Two bosons in a lattice of five wells, in one dimension

Two bosons (ħ = m = 1) move in the continuum between hard walls at x = ±5, in the potential v(x) = −2 cos(πx). They have the Rydberg-dressed repulsion w(r) = 2/[1 + (r/2)⁶]. E is the lowest level, and E′ the second level.

Bounds, including those on one-particle levels, are rounded outwards (lower ones down, upper ones up). Gaps come from the printed numbers.

The lowest one-particle levels are:
orbital | free wavenumber | energy to first order in v | certified at least
1 | (1/10)π | 0.049 + 0 | −0.344
2 | (1/5)π | 0.197 + 0 | −0.240
3 | (3/10)π | 0.444 + 0 | −0.086
4 | (2/5)π | 0.790 + 0 | 0.070
5 | (1/2)π | 1.234 − 1.000 | 0.142
Dropping w gives E ≥ −2 × 0.344 = −0.688.

A preliminary trial state gives E ≤ −0.48. Bazley's inequality w ≥ P[P(w + c)⁻¹P]⁻¹P − c holds for any projection P and shift c > 0. If P keeps the orbital products with energy under the cutoff −0.48 + c, all others stay at or above −0.48, and a finite matrix gives the bound. For the orbitals (1,1) alone, ⟨w⟩ ≈ 1.105 would become 1/1.269 − 0.3 ≈ 0.488 at c = 0.3. The cutoff −0.18 keeps seven states and gives −0.492. The final trial state's main configurations in the first eight orbitals have these uncertified weights.
orbitals | energy | in that matrix's lowest state | in the final trial state
(2,2) | −2 × 0.240 = −0.480 | 0.4301 | 0.4288
(1,1) | −2 × 0.344 = −0.688 | 0.3207 | 0.3093
(1,3) | −0.344 − 0.086 = −0.430 | 0.2487 | 0.2498
(3,5) | −0.086 + 0.142 = 0.056 | left out | 0.0049
(3,3) | −2 × 0.086 = −0.172 | left out | 0.0030
(5,5) | 2 × 0.142 = 0.284 | left out | 0.0019
(2,4) | −0.240 + 0.070 = −0.170 | left out | 0.0013
all others | – | 0.0005 | 0.0010

Rayleigh–Ritz gives upper bounds, and gaps are relative to w's effect, 0.202.
c | cutoff | states | lower | upper | gap | time
0.3 | −0.18 | 7 | −0.492 | −0.466 | 13% | 30 ms
3 | 2.52 | 22 | −0.48621 | −0.48567 | 0.27% | 30 ms
10 | 9.52 | 75 | −0.4860404 | −0.4860314 | 0.0045% | 30 ms
So −0.4860404 ≤ E ≤ −0.4860314. The trial state has ⟨w⟩ ≈ 0.0385 and largest natural occupations 1.091, 0.860, 0.041, 0.007.

The same method encloses the other states.
state | bound without w | main orbitals and weight | lower | upper | minus E
second level | −0.584 | (1,4), 53% | −0.2842882 | −0.2842788 | [0.2017432, 0.2017616]
third level | −0.480 | (1,5), 50% | −0.1631310 | −0.1631222 | [0.3229004, 0.3229182]

Other repulsions give:
w | E | E′ − E
0.2/[1 + (r/2)⁶] | [−0.60086, −0.60085] | [0.13469, 0.13471]
0.5/[1 + (r/2)⁶] | [−0.54486, −0.54485] | [0.17554, 0.17556]
1/[1 + (r/2)⁶] | [−0.51278, −0.51277] | [0.19485, 0.19487]
3/[1 + (r/2)⁶] | [−0.46980, −0.46979] | [0.20361, 0.20363]